Raising a lower bound a few operators at a time: two C–H σ bonds and one C–N σ bond of diazomethane

Diazomethane (CH₂N₂, SMILES C=[N+]=[N-], with its heavy atoms numbered from the left). Bond lengths in Å: C–N2 1.25; C–H4, C–H5 1.07. We keep 6 electrons in 6 atom-centred combinations of RHF/6-31G* orbitals, and freeze the other 16. They are 1 = sp(C→N2), 2 = sp(N2→C), 3 = sp(C→H4), 4 = s(H4), 5 = sp(C→H5), 6 = s(H5).

Let a_p and b_p remove an up and a down electron from orbital p, and E_pq = a_p†a_q + b_p†b_q. Then H = Σ h_pq E_pq + ½ Σ (pq|rs) (E_pq E_rs − δ_qr E_ps) is defined by these rounded integrals, with h_pq = h_qp and (pq|rs) = (qp|rs) = (rs|pq). Any others are set to zero. That can drop small repulsion integrals, apart from their mean field, which we add to h. With that and the rounding, this H is only a model of the active space. Energies are in millihartree.
h11 = −2900, h22 = −2910, h33 = −2949, h44 = −2150, h55 = −2949, h66 = −2150, h12 = −700, h13 = −43, h14 = −76, h15 = −43, h16 = −76, h23 = −59, h24 = −69, h25 = −59, h26 = −69, h34 = −401, h35 = −33, h36 = −70, h45 = −70, h46 = −80, h56 = −401
(11|11) = 803, (11|22) = 595, (11|33) = 648, (11|44) = 377, (11|55) = 648, (11|66) = 377, (22|22) = 1029, (22|33) = 430, (22|44) = 285, (22|55) = 430, (22|66) = 285, (33|33) = 815, (33|44) = 505, (33|55) = 633, (33|66) = 368, (44|44) = 812, (44|55) = 368, (44|66) = 252, (55|55) = 815, (55|66) = 505, (66|66) = 812
(12|12) = 17, (13|13) = 62, (15|15) = 62, (34|34) = 14, (35|35) = 56, (56|56) = 14
(11|12) = 24, (11|13) = 19, (11|14) = 24, (11|15) = 19, (11|16) = 24, (11|34) = −23, (11|35) = −45, (11|36) = 29, (11|45) = 29, (11|56) = −23, (22|12) = 13, (22|13) = 23, (22|14) = 20, (22|15) = 23, (22|16) = 20, (22|23) = −45, (22|25) = −45, (22|34) = −12, (22|35) = −45, (22|36) = 17, (22|45) = 17, (22|56) = −12, (33|12) = −11, (33|13) = 21, (33|15) = −53, (33|16) = 25, (33|23) = 24, (33|25) = 21, (33|35) = 16, (33|36) = 34, (33|56) = −24, (44|13) = 15, (44|14) = −29, (44|15) = −38, (44|16) = 12, (44|23) = 14, (44|25) = 11, (44|34) = 21, (44|35) = 13, (44|36) = 21, (44|45) = −29, (55|12) = −11, (55|13) = −53, (55|14) = 25, (55|15) = 21, (55|23) = 21, (55|25) = 24, (55|34) = −24, (55|35) = 16, (55|45) = 34, (66|13) = −38, (66|14) = 12, (66|15) = 15, (66|16) = −29, (66|23) = 11, (66|25) = 14, (66|35) = 13, (66|36) = −29, (66|45) = 21, (66|56) = 21
(12|35) = −12, (13|15) = −23, (13|16) = 12, (13|25) = −10, (13|35) = −27, (13|36) = 13, (14|15) = 12, (15|23) = −10, (15|35) = −27, (15|45) = 13, (23|35) = 13, (25|35) = 13

E₀ is the lowest energy of this finite-basis H for 6 electrons with total spin 0. ⟨H⟩ is linear in the moments γ_pq = ⟨E_pq⟩ and Γ(pq|rs) = ⟨E_pq E_rs⟩ − δ_qr γ_ps, the spin-free one- and two-electron reduced density matrices (RDMs). As H is real, we can take the state to be real, with γ_pq = γ_qp and Γ(pq|rs) = Γ(rs|pq) = Γ(qp|sr). Minimizing ⟨H⟩ over all values of the moments that meet a chosen set of necessary conditions is a semidefinite program, and gives a lower bound (the variational 2-RDM method, or bootstrap).

Our operators are the excitations E_pq, the triplet excitations M_pq = √6 b_p†a_q, the singlet pairs S_pq = b_q a_p + b_p a_q, the triplet pairs T_pq = √6 a_q a_p, the hole pairs S† and T†, and c_p = √2 a_p and c†. The square roots only clear fractions. Averaging a state over all directions of its spin leaves γ and Γ unchanged, so we always do so, for trial states too. Then γ and Γ determine the averages of our operators' products. Normal ordering gives
⟨M_pq†M_rs⟩ = 3δ_pr γ_qs − Γ(qp|rs) − 2Γ(qs|rp)
⟨S_pq†S_rs⟩ = Γ(pr|qs) + Γ(ps|qr)
For holes, add 2δ_pq w_rs + 2δ_rs w_pq − δ_ps w_rq − δ_rq w_ps to each Γ(pq|rs), where w = δ − γ.

The N-representability conditions that we impose are:
- Sum rules, two for the number of electrons and one for the total spin: Σ γ_pp = 6, Σ_r Γ(pq|rr) = 5γ_pq and Σ_r Γ(pr|rq) = −γ_pq.
- Box bounds: 0 ≤ γ_pp ≤ 2, 0 ≤ Γ(pp|qq) ≤ 4, and any other γ is within ±1 and Γ within ±2.
- ⟨A†A⟩ ≥ 0 for each single operator A above.
- The square O†O has ⟨O†O⟩ ≥ 0 for every real combination O of the operators in a chosen basis, so that their moment matrix ⟨A†B⟩ is positive semidefinite. It has a block for each type of operator, and the constant 1 counts as type E. Complete blocks give the P (S, T), Q (S†, T†) and G (E, M) conditions.

This H is small enough to diagonalize, so we do that first. To make a trial state, we take the main kets of the exact lowest state, and optimize and round their amplitudes. This trial state, which we don't normalize, gives an upper bound. In its kets, pq creates the singlet pair a_p†b_q† + a_q†b_p†, and pp creates a_p†b_p†.
ψ = 50|22 33 56⟩ + 50|22 34 55⟩ + 50|22 34 56⟩ + 48|22 33 55⟩ + 41|12 33 56⟩ + 41|12 34 55⟩ + 41|12 34 56⟩ + 38|12 33 55⟩ + 37|22 33 66⟩ + 37|22 44 55⟩ + 34|22 34 66⟩ + 34|22 44 56⟩ + 31|12 33 66⟩ + 31|12 34 66⟩ + 31|12 44 55⟩ + 31|12 44 56⟩ + 29|11 34 56⟩ + 27|11 33 56⟩ + 27|11 34 55⟩ + 24|11 33 55⟩ + 22|22 44 66⟩ + 21|11 33 66⟩ + 21|11 34 66⟩ + 21|11 44 55⟩ + 21|11 44 56⟩ + 20|12 44 66⟩ + 15|11 44 66⟩ + 2|22 35 46⟩ − |11 22 34⟩ − |11 22 56⟩ + |11 23 46⟩ + |11 25 46⟩ + |11 35 46⟩ − |12 35 44⟩ − |12 35 66⟩ − |13 22 56⟩ + |13 24 55⟩ + |13 24 66⟩ − |13 44 55⟩ − |13 44 56⟩ − |13 44 66⟩ + |14 22 36⟩ + |14 25 36⟩ + |14 33 56⟩ − |15 22 34⟩ + |15 26 33⟩ + |15 26 44⟩ − |15 33 66⟩ − |15 34 66⟩ − |15 44 66⟩ + |16 22 45⟩ + |16 23 45⟩ + |16 34 55⟩ − |22 35 44⟩ − |22 35 66⟩ − |23 44 55⟩ − |23 44 56⟩ − |23 44 66⟩ − |25 33 66⟩ − |25 34 66⟩
Its energy is U ≈ −12196.767, and its correlation energy, counted from the determinant of its most occupied natural orbitals, is 38. The orbitals hold 0.75, 1.25, 1.13, 0.87, 1.13 and 0.87 electrons. By the gap we mean U minus the lower bound, and by a gain or loss a rise or fall of the lower bound. We also solve with complete blocks beforehand, and use that bound and E₀ to judge our progress and decide when to stop.

We start with these operators in the basis:
Complete blocks: E, S, T, T†
The bound is then −12215.56.

At each step we look for single operators or small groups that would rule out the current minimizer, and shortlist them, mainly by cheap estimates that use ψ. We try each candidate by solving again, and keep the one that raises the bound most per operator. Those that we show or work through are picked afterwards: the winner, and a sample that favours large gains and violations. Choices are made before rounding, and ties or very near ties are broken arbitrarily. Gains, losses and computed bounds follow from the rounded gaps, so a very small gain or loss shows as zero. Moments, matrix entries, weights and other diagnostics are each rounded from unrounded values, so they can disagree in the last digits, or show as zero when small. Numbers are computed in floating point unless they are called proved. Proved bounds are rounded outwards, and the windows between them come from the printed numbers, as do percentages. By the minimizer we mean the optimal moments, taken near their analytic centre if they aren't unique.

The dual solution is a certificate: it writes ⟨H⟩ as the bound plus nonnegative terms, such as weighted squares. A term's slack is its value in ψ, so the slacks add up to the gap and show where the bound, or ψ, falls short. In a tight certificate, an operator's square can therefore have a large weight only if the operator nearly annihilates ψ. A certificate's split into squares isn't unique, so squares that we quote in different places can come from different splits.

Step 1. The gap is 18.79. We try 24 candidates, and show 6.
Slack in each block or other part of the certificate, leaving out any that rounds to zero: E 10.7, S 6.9, T 0.6, T† 0.6.
Terms with most slack, taking at most one from each block: the square of E66 + 0.88 E55 + 0.44 E11 − 2.69 + … with weight 122 has 2.6; the square of S12 − 0.74 S11 − 0.49 S22 − 0.39 S13 + … with weight 88 has 1.5.
The off-diagonal moments that lower the minimizer's energy most, relative to ψ, are Γ(35|53) = −0.68 (−0.64 in ψ; coefficient 56 in ⟨H⟩, counting every term with this moment), Γ(13|31) = −0.458 (−0.429 in ψ; coefficient 62 in ⟨H⟩) and Γ(15|51) = −0.458 (−0.429 in ψ; coefficient 62 in ⟨H⟩).
Gains from some candidates: M33 and M34 → 1.01; M34, M55 and M56 → 1.62; M43, M55 and M56 → 1.46; M55 and M56 → 1.01; S33†, S34† and S44† → 1.30; S55†, S56† and S66† → 1.30.
A larger group can help where its members can't. So when progress is slow, we may also add many of a block's operators at once, and repeatedly drop those that the certificate needs least. Of the groups along the way that are small enough for one step (never over 14) and keep over 15% of the gain that the pruning starts with, we take the one that gains most per operator. Blocks that are hardly violated or lack fewer than four operators are left out. A dash means that the operators added gain too little to be worth pruning, or that pruning left no such group.
block | lowest eigenvalue if complete | missing operators | gain from all | group left by pruning | its gain | per operator
M | −0.10 | 36 | 9.79 | M11, M12, M33, M34, M55, M56 | 5.57 | 0.93
S† | −0.050 | 21 | 4.65 | S12†, S22†, S33†, S34†, S44†, S55†, S56†, S66† | 3.10 | 0.39
We keep M11, M12, M33, M34, M55 and M56.

In tables, O combines the new operators, and perhaps some already in the basis, so that its square has a negative average at the minimizer.

Step 2. The gap is 13.22. We try 31 candidates, and show 11.
Terms with most slack: the square of E22 − 0.47 E66 + 0.43 E12 − 0.47 + … with weight 191 has 1.4; the square of S11 − 0.88 S12 − 0.4 S34 − 0.39 S56 + … with weight 99 has 1.2.
Off the diagonal, the energy is lowered most by γ46 = 0.018 (0.006 in ψ; coefficient −160 in ⟨H⟩), Γ(13|35) = 0.035 (0.008 in ψ; coefficient −54 in ⟨H⟩), Γ(15|53) = 0.035 (0.008 in ψ; coefficient −54 in ⟨H⟩) and γ26 = 0.021 (0.012 in ψ; coefficient −138 in ⟨H⟩).
The minimizer has Γ(56|56) = 0.390 (0.405 in ψ; coefficient 14 in ⟨H⟩) and Γ(55|66) = 0.584 (0.574 in ψ). For A = M55, B = M56 and C = M65,
⟨A†A⟩ = 3γ55 − 3Γ(55|55) = 1.7498
⟨A†B⟩ = 3γ56 − 3Γ(55|56) = 1.2298, ⟨B†B⟩ = 3γ66 − 2Γ(55|66) − Γ(56|65) = 0.865
⟨A†C⟩ = −3Γ(55|56) = −1.6878, ⟨B†C⟩ = −3Γ(56|56) = −1.171, ⟨C†C⟩ = 3γ55 − 2Γ(55|66) − Γ(56|65) = 1.636
So O = A − 0.7B + 0.5C has ⟨O†O⟩ = −0.0072, against 0.0043 in ψ.
Adding M65 gains 0.27.
Other candidates:
add | O | ⟨O†O⟩ | in ψ | gain
M15 | M34 − 0.7 M33 − 0.03 M15 + 0.02 M12 + 0.02 M55 | −0.0014 | 0.0074 | 0.15
M21 | M11 + 0.7 M21 − 0.5 M12 | −0.0040 | 0.011 | 0.23
M21, M43, M65 | M21 + 0.9 M43 + 0.9 M65 + 0.8 M33 + 0.8 M55 + 0.6 M11 | −0.078 | 0.021 | 1.58
M23 | M56 − 0.7 M55 + 0.04 M23 + 0.02 M33 | −0.0012 | 0.0073 | 0.15
M26 | M34 − 0.94 M11 + 0.83 M12 − 0.7 M33 + 0.06 M26 | −0.0021 | 0.012 | 0.12
M41 | M56 + 0.83 M34 − 0.7 M55 − 0.57 M33 + 0.06 M41 | −0.0025 | 0.0089 | 0.13
M43 | M33 − 0.7 M34 + 0.5 M43 | −0.0068 | 0.0044 | 0.27
M61 | M34 + 0.83 M56 − 0.7 M33 − 0.57 M55 + 0.06 M61 | −0.0025 | 0.0093 | 0.13
M62 | M56 + 0.9 M34 − 0.7 M55 − 0.63 M33 + 0.04 M62 + 0.03 M11 | −0.0032 | 0.0074 | 0.10
S12†, S22†, S35† | S22† + 0.65 S12† − 0.1 S35† | −0.012 | 0.0058 | 0.41
We keep M21, M43 and M65. The operator M43 + 1.1 M33 puts an electron into the bonding combination of s(H4) and sp(C→H4), φ4 + 1.1φ3 (where φ_p is orbital p), which already holds 1.98 electrons. So its square averages to only 0.031 in ψ, against 1.7 for M43 alone. The new certificate has M43 in the square of M33 + 0.71 M43 + 0.69 M21 + 0.43 M55 + …, with weight 43, and its cross terms with M43 supply −26 of the coefficient −48 of Γ(34|55) in ⟨H⟩.

Step 3. The gap is 11.64. We try 46 candidates, and show 7.
Slack by part: E 7.0, M 1.0, S 2.8, T 0.7, T† 0.1.
Gains from some candidates: M13 → 0.20; M14 → 0.22; M16 → 0.22; M22 → 0.18; M25 → 0.20; M32 → 0.19; S12† and S22† → 0.10.
We again try pruning whole blocks.
block | lowest eigenvalue if complete | missing operators | gain from all | group left by pruning | its gain | per operator
M | −0.021 | 27 | 2.64 | M23, M25, M44, M45, M63, M66 | 1.15 | 0.19
S† | −0.031 | 21 | 2.05 | S12†, S13†, S15†, S22†, S33†, S34†, S35†, S55†, S56†, S66† | 1.57 | 0.16
We keep M14, which moves an electron from s(H4) to sp(C→N2) and flips its spin.

Step 4. The gap is 11.42. We try 47 candidates, and show 7.
The minimizer has Γ(34|34) = 0.396 (0.405 in ψ; coefficient 14 in ⟨H⟩) and Γ(33|44) = 0.581 (0.574 in ψ). For A = M33, B = M34, C = M43 and D = M15,
⟨A†A⟩ = 3γ33 − 3Γ(33|33) = 1.7418
⟨A†B⟩ = 3γ34 − 3Γ(33|34) = 1.23011, ⟨B†B⟩ = 3γ44 − 2Γ(33|44) − Γ(34|43) = 0.8718
⟨A†C⟩ = −3Γ(33|34) = −1.6884, ⟨B†C⟩ = −3Γ(34|34) = −1.1884, ⟨C†C⟩ = 3γ33 − 2Γ(33|44) − Γ(34|43) = 1.6484
⟨A†D⟩ = −2Γ(13|35) − Γ(15|33) = −0.054, ⟨B†D⟩ = −2Γ(13|45) − Γ(15|43) = 0.027, ⟨C†D⟩ = −2Γ(14|35) − Γ(15|34) = −0.009, ⟨D†D⟩ = 3γ55 − 2Γ(11|55) − Γ(15|51) = 2.14
So O = A − 0.87B + 0.4C + 0.04D has ⟨O†O⟩ = −0.0016, against 0.0082 in ψ.
Adding M15 gains 0.23.
Other candidates:
add | O | ⟨O†O⟩ | in ψ | gain
M13 | M55 − 0.88 M56 + 0.4 M65 + 0.18 M14 − 0.13 M13 − 0.02 M33 | −0.00050 | 0.0088 | 0.06
M16 | M33 − 0.86 M34 + 0.4 M43 + 0.05 M16 − 0.02 M14 | −0.0031 | 0.0088 | 0.25
M25 | M33 − 0.85 M34 + 0.4 M43 − 0.05 M25 − 0.02 M14 | −0.0022 | 0.0074 | 0.23
M51 | M11 + 0.7 M21 + 0.65 M56 − 0.48 M55 − 0.45 M12 − 0.07 M51 | −0.0028 | 0.0064 | 0.17
M52 | M34 + 0.8 M56 − 0.7 M33 − 0.56 M55 − 0.05 M52 | −0.0025 | 0.0085 | 0.20
S12†, S22† | S22† + 0.65 S12† | −0.0031 | 0.0021 | 0.09
We keep M16, which moves an electron from s(H5) to sp(C→N2) and flips its spin.

Step 5. The gap is 11.17. We try 41 candidates, and show 6.
The minimizer has Γ(22|22) = 0.716 (0.732 in ψ). For A = S22†, B = S12† and C = S33†,
⟨A†A⟩ = 4 − 4γ22 + 2Γ(22|22) = 0.4438
⟨A†B⟩ = −2γ12 + 2Γ(12|22) = −0.6884, ⟨B†B⟩ = 2 − γ11 − γ22 + Γ(11|22) + Γ(12|21) = 1.061
⟨A†C⟩ = 2Γ(23|23) = −0.022, ⟨B†C⟩ = 2Γ(13|23) = 0.01, ⟨C†C⟩ = 4 − 4γ33 + 2Γ(33|33) = 0.58
So O = A + 0.65B + 0.03C has ⟨O†O⟩ = −0.0033, against 0.0027 in ψ.
Adding S12†, S22† and S33† gains 0.10.
Other candidates:
add | O | ⟨O†O⟩ | in ψ | gain
M26 | M34 − 0.7 M33 − 0.5 M26 − 0.4 M16 + 0.04 M56 | −0.0037 | 0.0094 | 0.13
M32 | M11 + 0.72 M21 + 0.6 M56 − 0.45 M12 − 0.45 M55 − 0.06 M32 | −0.0026 | 0.010 | 0.20
M32, M52 | M21 + 0.9 M56 + 0.66 M11 − 0.62 M55 − 0.06 M32 − 0.06 M52 | −0.0054 | 0.013 | 0.42
M54 | M11 − 0.59 M12 + 0.5 M21 + 0.04 M54 − 0.02 M33 | −0.00073 | 0.0077 | 0.18
S12†, S22† | S22† + 0.65 S12† | −0.0030 | 0.0021 | 0.08
We keep M32 and M52.

Step 6. The gap is 10.75. We try 42 candidates, and show 8.
The minimizer has Γ(11|22) = 0.531 (0.516 in ψ) and Γ(12|21) = 0.528 (0.514 in ψ; coefficient 17 in ⟨H⟩). For A = M21, B = M22, C = M45 and D = M63,
⟨A†A⟩ = 3γ11 − 2Γ(11|22) − Γ(12|21) = 0.6698
⟨A†B⟩ = 3γ12 − 3Γ(12|22) = 1.0322, ⟨B†B⟩ = 3γ22 − 3Γ(22|22) = 1.5897
⟨A†C⟩ = −Γ(12|45) − 2Γ(15|42) = 0.050, ⟨B†C⟩ = −Γ(22|45) − 2Γ(24|52) = −0.008, ⟨C†C⟩ = 3γ55 − 2Γ(44|55) − Γ(45|54) = 1.86
⟨A†D⟩ = −Γ(12|63) − 2Γ(13|62) = 0.050, ⟨B†D⟩ = −Γ(22|36) − 2Γ(23|62) = −0.008, ⟨C†D⟩ = −2Γ(35|46) − Γ(36|45) = −0.05, ⟨D†D⟩ = 3γ33 − 2Γ(33|66) − Γ(36|63) = 1.86
So O = A − 0.65B − 0.03C − 0.03D has ⟨O†O⟩ = −0.0038, against 0.0070 in ψ.
Adding M22, M45 and M63 gains 0.49, and separately they gain 0.07, 0.20 and 0.20.
Other candidates:
add | O | ⟨O†O⟩ | in ψ | gain
M26, M66 | M34 + 0.9 M65 − 0.9 M66 − 0.7 M33 − 0.5 M26 − 0.42 M16 | −0.0049 | 0.012 | 0.15
M31 | M55 − 0.8 M56 + 0.47 M65 − 0.42 M31 + 0.36 M32 + 0.05 M14 | −0.0027 | 0.013 | 0.13
M36 | M11 − 0.87 M12 − 0.66 M34 + 0.46 M33 + 0.05 M36 + 0.03 M16 | −0.0010 | 0.010 | 0.21
M45 | M11 − 0.87 M12 − 0.73 M34 + 0.5 M33 − 0.04 M45 + 0.03 M16 | −0.00069 | 0.011 | 0.20
M51 | M33 − 0.8 M34 + 0.47 M43 − 0.42 M51 + 0.36 M52 + 0.05 M16 | −0.0027 | 0.013 | 0.13
M63 | M11 − 0.87 M12 − 0.73 M56 + 0.5 M55 − 0.04 M63 + 0.03 M14 | −0.00069 | 0.011 | 0.20
S12†, S22†, S35† | S22† + 0.65 S12† − 0.1 S35† | −0.0076 | 0.0058 | 0.24
We keep M36, which moves an electron from s(H5) to sp(C→H4) and flips its spin.

Step 7. The gap is 10.54. We try 40 candidates, and show 6.
The minimizer has Γ(22|22) = 0.718 (0.732 in ψ). For A = S22†, B = S12† and C = S33†,
⟨A†A⟩ = 4 − 4γ22 + 2Γ(22|22) = 0.4477
⟨A†B⟩ = −2γ12 + 2Γ(12|22) = −0.6885, ⟨B†B⟩ = 2 − γ11 − γ22 + Γ(11|22) + Γ(12|21) = 1.0567
⟨A†C⟩ = 2Γ(23|23) = −0.024, ⟨B†C⟩ = 2Γ(13|23) = 0.007, ⟨C†C⟩ = 4 − 4γ33 + 2Γ(33|33) = 0.58
So O = A + 0.65B + 0.03C has ⟨O†O⟩ = −0.0015, against 0.0027 in ψ.
Adding S12†, S22† and S33† gains 0.02.
Other candidates:
add | O | ⟨O†O⟩ | in ψ | gain
M31 | M55 − 0.8 M56 + 0.45 M65 − 0.43 M31 + 0.37 M32 + 0.05 M14 | −0.0022 | 0.012 | 0.16
M44, M61, M62 | M44 − 0.74 M43 + 0.4 M34 + 0.4 M61 − 0.3 M62 − 0.04 M16 | −0.0038 | 0.0081 | 0.15
M51 | M33 − 0.8 M34 + 0.47 M43 − 0.45 M51 + 0.38 M52 + 0.05 M16 | −0.0030 | 0.013 | 0.11
M54 | M11 − 0.87 M12 − 0.75 M56 + 0.52 M55 + 0.05 M54 + 0.03 M14 | −0.00061 | 0.010 | 0.21
M53 | M11 − 0.87 M12 − 0.8 M56 + 0.56 M55 + 0.05 M53 + 0.04 M14 | −0.00057 | 0.012 | 0.21
We keep M54, which moves an electron from s(H4) to sp(C→H5) and flips its spin.

Step 8. The gap is 10.33. We try 38 candidates, and show 5.
Gains from some candidates: M13 → 0.06; M31 → 0.12; M31 and M51 → 0.26; M42 → 0.03; S12†, S22† and S35† → 0.23.
We again try pruning whole blocks.
block | lowest eigenvalue if complete | missing operators | gain from all | group left by pruning | its gain | per operator
M | −0.016 | 21 | 1.33 | M23, M24, M25, M41, M42, M44, M45, M46, M51, M61, M62, M63, M64, M66 | 1.00 | 0.071
S† | −0.031 | 21 | 1.88 | S11†, S12†, S13†, S15†, S22†, S33†, S34†, S35†, S55†, S56† | 1.54 | 0.15
We keep S11†, S12†, S13†, S15†, S22†, S33†, S34†, S35†, S55† and S56†.

With 25 operators added, the bound is −12205.56 and the gap is 8.79. We stop here, because little is left to gain in this way.

Gains from completing one block: M → 0.76; S† → 0.34.
Completing every block, which gives all of P, Q and G, would leave a gap of 7.70. Adding the T1 and T2 conditions as well, ⟨O†O + OO†⟩ ≥ 0 for every cubic O, would leave 2.719.

A cheaper search takes the candidate with the highest score per operator at each step, without trying the others. Let −v be the lowest eigenvalue that the candidate's block would have at the minimizer, and s the average in ψ of that eigenvector's square. To offset the factors √6, we divide the violations in blocks M, T and T† by 3 before comparing them. From the same start, each score picks up to 13 operators, and stops sooner if it finds no candidate that fits. These are its picks, and the gap after each:
By the violation v: S33†, S34† and S44† → 17.49; S55†, S56† and S66† → 16.27; S12† and S22† → 15.69; S11† → 15.37; S35† and S36† → 15.09; S45† → 14.94; S24† → 14.72.
By the relative violation v/(v + s): M55 and M56 → 17.78; M65 → 17.39; M43 → 16.65; M44 → 15.29; M34 → 14.68; M66 → 14.52; M11 → 13.97; M12 → 12.00; M21 → 11.75; M33 → 11.36; M23 → 11.13; M25 → 10.87.
By their product v²/(v + s): S55†, S56† and S66† → 17.49; S33†, S34† and S44† → 16.27; S12† and S22† → 15.69; S11† → 15.37; M33, M34, M56 and M66 → 13.89.
The search above, which also added many operators at once and pruned them, left 10.75 after 13 operators.

The sum-of-squares certificate for the conditions that we chose, rounded to rational numbers and verified in exact arithmetic, proves E₀ ≥ −12205.56. These are some of its main squares:
weight | operator | slack
575 | E66 + 0.46 E22 + 0.45 E55 − 2.61 + … | 0.5
421 | E22 − 0.39 E21 + 0.31 E11 − 1.76 + … | 0.5
339 | E44 + 0.48 E34 − 0.36 E43 − 1.11 + … | 0.3
246 | E55 − 0.47 E56 + 0.37 E65 − 1.28 + … | 0.4
86 | M33 + 0.66 M43 − 0.51 M34 + 0.21 M21 + … | 0.5
84 | M55 + 0.66 M65 − 0.51 M56 + 0.18 M21 + … | 0.5
The sum E55 + E66 counts the electrons in sp(C→H5) and s(H5) together, and that number fluctuates much less than its parts: its variance is 0.0006 in ψ, against 0.41 for E66 alone.
The operator E22 − 1.3 E21 takes an electron from the antibonding combination of sp(N2→C) and sp(C→N2), φ2 − 1.3φ1, which holds only 0.006 electrons. So its square averages to only 0.024 in ψ, against 2.0 for E22 alone.
The operator E44 − 0.9 E43 takes an electron from the antibonding combination of s(H4) and sp(C→H4), φ4 − 0.9φ3, which holds only 0.016 electrons. So its square averages to only 0.048 in ψ, against 1.2 for E44 alone.

With the trial state, we have proved −12205.56 ≤ E₀ ≤ −12196.76, a window of 8.80, or 23% of ψ's correlation energy. Our earlier diagonalization gave E₀ ≈ −12199.46, so the lower bound is off by 6.10 and the upper by 2.70.